Limits on short-range order in an alloy on the square lattice

The infinite square lattice consists of the integer points (x, y), with metric R² = x² + y². A fraction θ of the sites hold solute atoms (n = 1), and the rest host atoms (n = 0). Each symmetry class of pairs has a mean P = ⟨nᵢnⱼ⟩ and a Warren–Cowley parameter α = (P − θ²)/(θ − θ²).

class | R² | example | pairs per site
1 | 1 | (0,0) to (1,0) | 2
4 | 5 | (0,0) to (2,1) | 4

Bound α₄ from both sides, over all arrangements with (θ, α₁) = (1/2, 0.2), (1/4, 0.4), (1/2, −0.7), (1/6, 0.75) or (2/5, 0).

An inequality that holds in every state of a small cluster can be averaged over all the cluster's symmetry images. That makes it a linear constraint on the moments (θ, P₁, P₄) in any configuration, periodic or not. Below, a, b, c, … are the values on a cluster's sites, in order, and brackets give the classes of their pairs. Coexisting domains of periodic structures attain any weighted mean of their moments.

For (1/2, 0.2), P = (1 + α)/4.
Trivially P₁ ≥ 0, so α₁ ≥ −1. Let I be solute atoms only where x + y ≡ 0 mod 2 (2-site √2×√2 cell), with moments (1/2, 0, 0). Pure I attains it.
On the pair a (0,0), b (1,0) [in class 1], L₁ = ⟨b(1−a)⟩ = θ − P₁ ≥ 0.
P₁ = θ − L₁ ≤ 1/2, so α₁ ≤ 1. Let II be the pure host, with moments (0, 0, 0). Let III be the pure solute, with moments (1, 1, 1). The mixture (1/2) II + (1/2) III attains it.

Now fix α₁ = 0.2, so that P₁ = 3/10.
On the 4-site cluster a (0,1), b (0,0), c (1,2), d (2,0) [ab in class 1; bc, cd, da in 4], one of a = b, b ≠ c, c ≠ d, d ≠ a must fail. Their failure rates obey (2θ − 2P₁) + 3(1 − 2θ + 2P₄) ≥ 1, or L₂ = 1 − 2θ − P₁ + 3P₄ ≥ 0.
P₄ = (2θ + P₁ + L₂ − 1)/3 ≥ 1/10, so α₄ ≥ −3/5. Let IV be solute atoms only where y ≡ 0, 1 mod 4 (4-site cell), with moments (1/2, 3/8, 1/8). The mixture (1/5) I + (4/5) IV attains it.
On a (0,1), b (2,0), c (1,2), d (0,0) [da in 1; ab, bc, cd in 4], one of a = b, b = c, c = d, d ≠ a must fail. Their failure rates obey 3(2θ − 2P₄) + (1 − 2θ + 2P₁) ≥ 1, or L₃ = 2θ + P₁ − 3P₄ ≥ 0.
P₄ = (2θ + P₁ − L₃)/3 ≤ 13/30, so α₄ ≤ 11/15. Let V be solute atoms only where 2x + y ≡ 0, 1 mod 4 (4-site cell), with moments (1/2, 1/8, 3/8). The mixture (7/30) II + (8/15) V + (7/30) III attains it. These bounds on α₄ span 67% of a lone pair's range, −1 to 1.

For (1/4, 0.4), P = (1 + 3α)/16, so P₁ = 11/80.
On a (−1,−1), b (0,0), c (1,0), d (0,1) [bc, bd in 1; ab, cd in a further class 2, with R² = 2; ac, ad in 4], the integer N = a−b+c+d has ⟨N⟩ = 2θ and ⟨N²⟩ = 4θ − 4P₁ + 4P₄, so N(N−1) ≥ 0 gives L₄ = θ − 2P₁ + 2P₄ ≥ 0.
P₄ = (2P₁ + L₄ − θ)/2 ≥ 1/80, so α₄ ≥ −4/15. Let VI be solute atoms only where y ≡ 0 mod 3 (3-site cell), with moments (1/3, 1/6, 0). The mixture (3/10) II + (3/5) VI + (1/10) IV attains it.
P₄ = (2θ + P₁ − L₃)/3 ≤ 17/80, so α₄ ≤ 4/5. The mixture (3/5) II + (3/10) V + (1/10) III attains it. These bounds on α₄ span 80% of a lone pair's range, −1/3 to 1.

For (1/2, −0.7), P = (1 + α)/4, so P₁ = 3/40.
P₄ = (2θ + P₁ + L₂ − 1)/3 ≥ 1/40, so α₄ ≥ −9/10. The mixture (4/5) I + (1/5) IV attains it.
On the parallelogram a (1,1), b (−1,0), c (0,0), d (0,1) [bc, cd, da in 1; ab in 4], one of a = b, b ≠ c, c ≠ d, d ≠ a must fail. Their failure rates obey (2θ − 2P₄) + 3(1 − 2θ + 2P₁) ≥ 1, or L₅ = 1 − 2θ + 3P₁ − P₄ ≥ 0.
P₄ = 1 − 2θ + 3P₁ − L₅ ≤ 9/40, so α₄ ≤ −1/10. The mixture (2/5) I + (3/5) V attains it. These bounds on α₄ span 40% of a lone pair's range, −1 to 1. They rule out α₄ = 0.

For (1/6, 0.75), P = (1 + 5α)/36, so P₁ = 19/144.
On the parallelogram a (1,1), b (0,1), c (0,0), d (−1,0) [ab, bc, cd in 1; da in 4], one of a = b, b = c, c = d, d ≠ a must fail. Their failure rates obey 3(2θ − 2P₁) + (1 − 2θ + 2P₄) ≥ 1, or L₆ = 2θ − 3P₁ + P₄ ≥ 0.
P₄ = 3P₁ + L₆ − 2θ ≥ 1/16, so α₄ ≥ 1/4. The mixture (25/36) II + (5/18) IV + (1/36) III attains it.
P₄ = (2θ + P₁ − L₃)/3 ≤ 67/432, so α₄ ≤ 11/12. The mixture (85/108) II + (5/54) V + (13/108) III attains it. These bounds on α₄ span 56% of a lone pair's range, −1/5 to 1. They rule out α₄ = 0.

For (2/5, 0), P = (4 + 6α)/25, so P₁ = 4/25.
On (0,0), (1,0), (3,1) [ab in 1; bc in 4; ac in a further class 7, with R² = 10], (b+c−a)(b+c−a−1) ≥ 0 gives θ − P₁ + P₄ − P₇ ≥ 0. On the square a (1,−1), b (−1,0), c (2,1), d (0,2) [ab, ac, bd, cd in 4; ad, bc in 7], N = a+b+c+d has ⟨N⟩ = 4θ and ⟨N²⟩ = 4θ + 8P₄ + 4P₇, so (N−1)(N−2) ≥ 0 gives 1 − 4θ + 4P₄ + 2P₇ ≥ 0. Adding these two with weights 2 and 1 cancels P₇ and leaves L₇ = 1 − 2θ − 2P₁ + 6P₄ ≥ 0.
P₄ = (2θ + 2P₁ + L₇ − 1)/6 ≥ 1/50, so α₄ ≥ −7/12. The mixture (3/5) VI + (6/25) I + (4/25) IV attains it.
P₄ = (2θ + P₁ − L₃)/3 ≤ 8/25, so α₄ ≤ 2/3. The mixture (7/25) II + (16/25) V + (2/25) III attains it. These bounds on α₄ span 75% of a lone pair's range, −2/3 to 1.

The searches whose results were kept took 0.1 s, with candidate clusters and inequalities already listed.